Seven protons and eight neutrons in the 0g9/2 shell with pairing and a hexadecapole force: bounds on the lowest I = 23/2, T = 1/2 level

Seven protons and eight neutrons occupy one j = 9/2 orbit, a finite basis of 20 states, as in the simplest model of ⁹⁵Ag on a ⁸⁰Zr core. In MeV,
H = −5 n₀ − 0.6 n₁ − 0.02 n₂ + 0.4 n₃ + 0.41 n₄ + 0.02 n₅ − 0.38 n₆ − 0.26 n₇ + 0.43 n₈ − 0.13 n₉,
where n_J counts the pairs of angular momentum J = 0, …, 9 (isospin 1 for even J, 0 for odd). The pair energies are those of a hexadecapole–hexadecapole attraction, rounded, with a further 4 MeV of attraction for J = 0. Bound E, the lowest of the eleven levels with total spin I = 23/2 and isospin T = 1/2.

Bounds are rounded outwards (lower ones down, upper ones up), and the certificate's collected terms down. Gaps and percentages come from the printed numbers.

⟨H⟩ depends only on the mean n_J ≥ 0, so minimizing it under any conditions that every state obeys bounds E from below. There are 15·14/2 = 105 pairs, so E ≥ 105·(−5) = −525. Written as a sum over pairs, T² fixes Y = n₀ + n₂ + n₄ + n₆ + n₈ at T(T + 1)/2 + 3·15·13/8 = 147/2. Likewise I² fixes X = 2 n₁ + 6 n₂ + 12 n₃ + 20 n₄ + 30 n₅ + 42 n₆ + 56 n₇ + 72 n₈ + 90 n₉ at I(I + 1) + 15·13·j(j + 1) = 575/4 + 19305/4 = 4970. These sum rules give −210.59, at n₀ ≈ 43.85, n₈ ≈ 29.65 and n₉ = 63/2.

The square of the rank-k multipole operator (k = 2, …, 9) can't be negative. Recoupled into pairs, it is G_k = 15 + 2 Σ R_k(J) n_J ≥ 0, with R_k(J) = −10(−1)^J{9/2 9/2 J; 9/2 9/2 k} (a 6j symbol). The isovector one (k ≥ 1) is G′_k = 45 + 2 (Σ_(J even) − 3 Σ_(J odd)) R_k(J) n_J ≥ 0. The five holes form pairs too. In a channel of w = 2J + 1 (singlet) or 3(2J + 1) (triplet) states, reordering the operators counts h_J = n_J + w(1 − 2·15/20) ≥ 0 of them, so n₀ ≥ 3/2, n₁ ≥ 3/2, n₂ ≥ 15/2, n₃ ≥ 7/2, n₄ ≥ 27/2, n₅ ≥ 11/2, n₆ ≥ 39/2, n₇ ≥ 15/2, n₈ ≥ 51/2 and n₉ ≥ 19/2. The SO(5) quasi-spin Casimir gives n₀ = [(15 − v)(11 − v)/4 + t(t + 1) − 3/4]/10 at seniority v and reduced isospin t. State counting allows (v, t) = (3, 1/2) and (5, 1/2), with n₀ = 12/5 and 3/2, so n₀ ≤ 12/5.

Of these 28 inequalities the minimum violates 17. Each step imposes the violated one that raises the bound most. Only the closest runners-up are named, and bounds come from the unrounded minima.
1. Imposing n₀ ≤ 12/5 gives E ≥ −47.66, at n₀ = 12/5, n₁ = 532/55, n₆ = 711/10 and n₉ ≈ 21.83. In its place, G₅ (which was −84) would give −72.83, G₇ (which was −74) would give −91.48 and G₉ (which was −73) would give −100.70.
2. G₆ = 15 + (858 n₀ + 130 n₁ − 416 n₂ − 160 n₃ + 328 n₄ + 104 n₅ − 365 n₆ + 247 n₇ − 75 n₈ + 9 n₉)/429 is −37.3 there. Imposing G₆ ≥ 0 gives E ≥ −29.74, at n₀ = 12/5, n₄ ≈ 8.34, n₆ ≈ 49.32, n₇ = 63/2 and n₈ ≈ 13.44. In its place, n₈ ≥ 51/2 would give −31.09, n₄ ≥ 27/2 would give −35.41 and G₇ (which was −28) would give −36.88.
3. G₇ = 15 − (43758 n₀ − 5746 n₁ − 21216 n₂ + 11424 n₃ + 11288 n₄ − 19176 n₅ + 12597 n₆ − 4603 n₇ + 927 n₈ − 81 n₉)/21879 is −16.4 there. Imposing G₇ ≥ 0 gives E ≥ −22.65, at n₀ = 12/5, n₂ ≈ 8.07, n₄ ≈ 5.69, n₆ ≈ 36.16, n₇ = 63/2 and n₈ ≈ 21.18. In its place, n₂ ≥ 15/2 would give −23.15.
4. Imposing n₃ ≥ 7/2 gives E ≥ −16.34, at n₀ = 12/5, n₂ ≈ 8.00, n₃ = 7/2, n₄ ≈ 5.64, n₆ ≈ 31.26, n₇ = 28 and n₈ ≈ 26.20. In its place, G′₆ (which was −43) would give −16.80.
5. Imposing n₄ ≥ 27/2 gives E ≥ −11.90, at n₀ = 12/5, n₂ ≈ 11.77, n₃ = 7/2, n₄ = 27/2, n₆ ≈ 25.81, n₇ ≈ 13.47, n₈ ≈ 20.02 and n₉ ≈ 14.53. In its place, G′₆ (which was −29) would give −12.32.
6. G′₁ = 45 − (198 n₀ − 570 n₁ + 174 n₂ − 450 n₃ + 118 n₄ − 234 n₅ + 30 n₆ + 78 n₇ − 90 n₈ + 486 n₉)/99 is −52.2 there. Imposing G′₁ ≥ 0 gives E ≥ −9.11, at n₀ = 12/5, n₂ ≈ 8.24, n₃ = 7/2, n₄ = 27/2, n₆ ≈ 22.80, n₇ ≈ 22.98, n₈ ≈ 26.56 and n₉ ≈ 5.02. In its place, n₈ ≥ 51/2 would give −9.75.
7. Imposing n₅ ≥ 11/2 gives E ≥ −8.72, at n₀ = 12/5, n₂ ≈ 6.96, n₃ = 7/2, n₄ = 27/2, n₅ = 11/2, n₆ ≈ 25.61, n₇ ≈ 13.27, n₈ ≈ 25.02 and n₉ ≈ 9.23. In its place, G₃ (which was −11) would give −8.85.
8. Imposing n₂ ≥ 15/2 gives E ≥ −8.58, at n₀ = 12/5, n₁ ≈ 4.24, n₂ = 15/2, n₃ = 7/2, n₄ = 27/2, n₅ = 11/2, n₆ ≈ 24.43, n₇ ≈ 2.29, n₈ ≈ 25.67 and n₉ ≈ 15.97. In its place, n₈ ≥ 51/2 would give −8.61.
9. G′₂ = 45 + (66 n₀ − 174 n₁ + 43 n₂ − 69 n₃ + n₄ + 57 n₅ − 32 n₆ + 96 n₇ − 12 n₈ − 108 n₉)/33 is −39 there. Imposing G′₂ ≥ 0 gives E ≥ −8.29, at n₀ = 12/5, n₁ ≈ 2.085, n₂ = 15/2, n₃ = 7/2, n₄ = 27/2, n₅ = 11/2, n₆ ≈ 24.434, n₇ ≈ 7.873, n₈ ≈ 25.666 and n₉ ≈ 12.542. In its place, n₇ ≥ 15/2 would give −8.31.
Now all 28 hold, and G₆ and G₇ are no longer tight. For a certificate, subtract the conditions with rounded multipliers, collect terms, and give all 105 pairs the lowest coefficient:
H ≥ H − 3.5143 (12/5 − n₀) − 0.92467 h₃ − 1.3733 h₄ − 0.13413 G′₁ − 0.42325 h₅ − 1.3097 h₂ − 0.0074183 G′₂ − 0.14377 (Y − 147/2) − 0.021431 (X − 4970)
≥ 136.20169 − 1.37605 n₀ − 1.37602 n₁ − 1.37598 n₂ − 1.37602 n₃ − 1.37605 n₄ − 1.37603 n₅ − 1.37604 n₆ − 1.37604 n₇ − 1.37605 n₈ − 1.37606 n₉
≥ 136.20169 − 105·1.37606 ≥ −8.29.
Leaving out one group at a time, the linear program falls to −13.87 without the hole pairs, to −12.95 without seniority and to −8.41 without the G′_k, and can spare the even-rank G_k or the odd-rank G_k.

Trial states in this sector bound E from above. One of greatest G₂, with n_J ≈ 1.78, 1.85, 9.17, 4.01, 14.42, 5.63, 19.63, 7.98, 28.50, 12.03, gives E ≤ −1.40. The best I = 23/2, T = 1/2 vector in 56 determinants (30 ms), with n_J ≈ 2.34, 1.68, 8.00, 3.77, 13.94, 5.97, 21.14, 8.89, 28.08, 11.20, gives E ≤ −5.25. The best vector's excess of 3.04 MeV over −8.29 comes from the certificate's terms (multiplier times value in the unrounded state), led by 0.13413·7.64 for G′₁ (34%), 1.3097·0.501 for h₂ (22%), 1.3733·0.439 for h₄ (20%), 0.92467·0.267 for h₃ (8%) and 3.5143·0.0600 for (12/5 − n₀) (7%).

For O of the form a†a†a† (T1) or a†a†a (T2), the three-body terms of O†O + OO† ≥ 0 cancel, which leaves 49 matrix conditions on the n_J, of size ≤ 10. Step 9 violates nine, above all T2 at rank 5/2 and isospin 1/2. That one implies −31 n₀ − 69 n₁ + 60 n₂ − 8 n₃ + 6 n₄ + 81 n₅ − 26 n₆ + 70 n₇ − 8 n₈ − 39 n₉ ≥ 0, where step 9 has −48, and this cut alone gives −8.27. With all 49, a minimum (uncertified) has n_J ≈ 2.40, 1.72, 7.50, 3.50, 13.50, 5.88, 23.78, 8.73, 26.32, 11.67.
conditions | E ≥ | gap | time
sum rules | −210.59 | 5306% | <1 ms
linear program | −8.29 | 79% | 4 ms
+ T1 | −8.29 | 79% | 30 ms
+ T2 | −7.64 | 62% | 80 ms
Gaps to the upper bound are shares of the 3.87 MeV of binding below −1.38, the mean energy of all T = 1/2 states. So −7.64 ≤ E ≤ −5.25 MeV, with the lower bound from the T2 row, whose own certificate isn't printed.

Adding ⟨H⟩ ≤ −5.25 and extremizing each n_J encloses its mean in the true lowest state.
J | linear program | + T1, T2
0 | 1.69 to 2.40 | 1.75 to 2.40
1 | 1.50 to 3.12 | 1.50 to 2.64
2 | 7.50 to 9.73 | 7.50 to 9.27
3 | 3.50 to 5.19 | 3.50 to 4.86
4 | 13.50 to 15.71 | 13.50 to 15.46
5 | 5.50 to 7.78 | 5.50 to 7.16
6 | 19.51 to 25.31 | 19.91 to 25.19
7 | 7.50 to 11.43 | 7.50 to 10.30
8 | 25.50 to 29.40 | 25.50 to 29.01
9 | 9.50 to 12.78 | 9.97 to 12.41